Local energies for Rydberg atoms with blockade on a graph of six sites and twelve bonds

The bonds ⟨ij⟩ are 1–2, 1–3, 2–3, 2–4, 2–5, 2–6, 3–4, 3–5, 3–6, 4–5, 4–6, 5–6. Each atom is 0 or 1 (excited, at energy δ), and bonded atoms are never both excited. Each allowed flip has amplitude −g. Enclose the lowest eigenvalue E₀ for
  (a) g = 3; δ = 0 on sites 2, 3 and −4 elsewhere
  (b) g = 1; δ = −4
  (c) g = 1 on sites 1, 2, 3 and 3 elsewhere; δ = −4 on site 1, 2 on sites 2, 3 and −1 elsewhere

Bounds are rounded outwards (lower ones down, upper ones up). Percentages come from the rounded numbers as printed.

(a) No off-diagonal element is positive, so by Perron–Frobenius some ground state is nonnegative and has every symmetry. Up to the site permutations (4 5 6), (2 3) and (4 5), the amplitudes (with their weights) are ψ₁ on 000000 (1), ψ₂ on 100000 (1), ψ₃ on 010000 (2), ψ₄ on 000100 (3), ψ₅ on 100100 (3). The weight w counts the configurations that share an amplitude. H is symmetric for the squared norm Σ wψ², and ⟨H⟩ = Σ wψ(Hψ)/Σ wψ². On the amplitudes, H acts as
  (Hψ)₁ = −3ψ₂ − 6ψ₃ − 9ψ₄
  (Hψ)₂ = −3ψ₁ − 4ψ₂ − 9ψ₅
  (Hψ)₃ = −3ψ₁
  (Hψ)₄ = −3ψ₁ − 4ψ₄ − 3ψ₅
  (Hψ)₅ = −3ψ₂ − 3ψ₄ − 8ψ₅
The row sums are −18, −16, −3, −10, −14, so E₀ ≥ −18 (Gershgorin).

For any positive ψ, the lowest level is a weighted average of the entry-by-entry ratios Hψ/ψ, as the overlap of ψ with that nonnegative ground state shows. So the least ratio is a lower bound (Barta), while ⟨H⟩ is an upper bound. ψ = (4, 6, 1, 3, 5) gives Hψ = (−51, −81, −12, −39, −67), with ratios −12.75, −13.5, −12, −13, −13.4. The least gives E₀ ≥ −27/2 = −13.5, and ⟨H⟩ = (−204 − 486 − 24 − 351 − 1005)/(16 + 36 + 2 + 27 + 75) = −345/26 ≤ −13.2692.

ψ = (11, 17, 3, 8, 14) gives Hψ = (−141, −227, −33, −107, −187), with ratios of about −12.82, −13.35, −11, −13.375, −13.36. The least gives E₀ ≥ −107/8 = −13.375, and ⟨H⟩ = (−1551 − 3859 − 198 − 2568 − 7854)/(121 + 289 + 18 + 192 + 588) = −8015/604 ≤ −13.2698.

ψ = (43, 71, 10, 33, 59) gives Hψ = (−570, −944, −129, −438, −784), with ratios of about −13.26, −13.30, −12.9, −13.27, −13.29. The least gives E₀ ≥ −944/71 ≥ −13.2958, and ⟨H⟩ = (−24510 − 67024 − 2580 − 43362 − 138768)/(1849 + 5041 + 200 + 3267 + 10443) ≤ −13.2809.

Hence −13.2958 ≤ E₀ ≤ −13.2809, a gap of 0.28% of the trial energy's depth below the best unsymmetrized configuration (at −8). Numerically (uncertified) E₀ ≈ −13.2811, so the lower bound has 99% of the slack.

(b) Now
  (Hψ)₁ = −ψ₂ − 2ψ₃ − 3ψ₄
  (Hψ)₂ = −ψ₁ − 4ψ₂ − 3ψ₅
  (Hψ)₃ = −ψ₁ − 4ψ₃
  (Hψ)₄ = −ψ₁ − 4ψ₄ − ψ₅
  (Hψ)₅ = −ψ₂ − ψ₄ − 8ψ₅
The row sums are −6, −8, −5, −6, −10, so E₀ ≥ −10.

ψ = (1, 2, 1, 1, 3) gives Hψ = (−7, −18, −5, −8, −27), with ratios −7, −9, −5, −8, −9. The least gives E₀ ≥ −9, and ⟨H⟩ = (−7 − 36 − 10 − 24 − 243)/(1 + 4 + 2 + 3 + 27) = −320/37 ≤ −8.6486.

ψ = (4, 13, 1, 5, 20) gives Hψ = (−30, −116, −8, −44, −178), with ratios of about −7.5, −8.92, −8, −8.8, −8.9. The least gives E₀ ≥ −116/13 ≥ −8.9231, and ⟨H⟩ = (−120 − 1508 − 16 − 660 − 10680)/(16 + 169 + 2 + 75 + 1200) = −6492/731 ≤ −8.8809.

ψ = (9, 35, 2, 13, 54) gives Hψ = (−78, −311, −17, −115, −480), with ratios of about −8.67, −8.89, −8.5, −8.85, −8.89. The least gives E₀ ≥ −80/9 ≥ −8.8889, and ⟨H⟩ = (−702 − 10885 − 68 − 4485 − 77760)/(81 + 1225 + 8 + 507 + 8748) ≤ −8.8844.

Hence −8.8889 ≤ E₀ ≤ −8.8844, a gap of 0.51% of the trial energy's depth below the best unsymmetrized configuration (at −8). Numerically E₀ ≈ −8.88459, so the lower bound has 96% of the slack.

(c) Now
  (Hψ)₁ = −ψ₂ − 2ψ₃ − 9ψ₄
  (Hψ)₂ = −ψ₁ − 4ψ₂ − 9ψ₅
  (Hψ)₃ = −ψ₁ + 2ψ₃
  (Hψ)₄ = −3ψ₁ − ψ₄ − ψ₅
  (Hψ)₅ = −3ψ₂ − ψ₄ − 5ψ₅
The row sums are −12, −14, 1, −5, −9, so E₀ ≥ −14.

ψ = (2, 5, 1, 1, 3) gives Hψ = (−16, −49, 0, −10, −31), with ratios of about −8, −9.8, 0, −10, −10.33. The least gives E₀ ≥ −31/3 ≥ −10.3334, and ⟨H⟩ = (−32 − 245 − 30 − 279)/(4 + 25 + 2 + 3 + 27) = −586/61 ≤ −9.6065.

ψ = (5, 19, 1, 3, 12) gives Hψ = (−48, −189, −3, −30, −120), with ratios of about −9.6, −9.95, −3, −10, −10. The least gives E₀ ≥ −10, and ⟨H⟩ = (−240 − 3591 − 6 − 270 − 4320)/(25 + 361 + 2 + 27 + 432) = −8427/847 ≤ −9.9492.

ψ = (19, 77, 2, 12, 49) gives Hψ = (−189, −768, −15, −118, −488), with ratios of about −9.95, −9.97, −7.5, −9.83, −9.96. The least gives E₀ ≥ −768/77 ≥ −9.9741, and ⟨H⟩ = (−3591 − 59136 − 60 − 4248 − 71736)/(361 + 5929 + 8 + 432 + 7203) ≤ −9.9598.

Hence −9.9741 ≤ E₀ ≤ −9.9598, a gap of 0.29% of the trial energy's depth below the best unsymmetrized configuration (at −5). Numerically E₀ ≈ −9.9603, so the lower bound has 97% of the slack.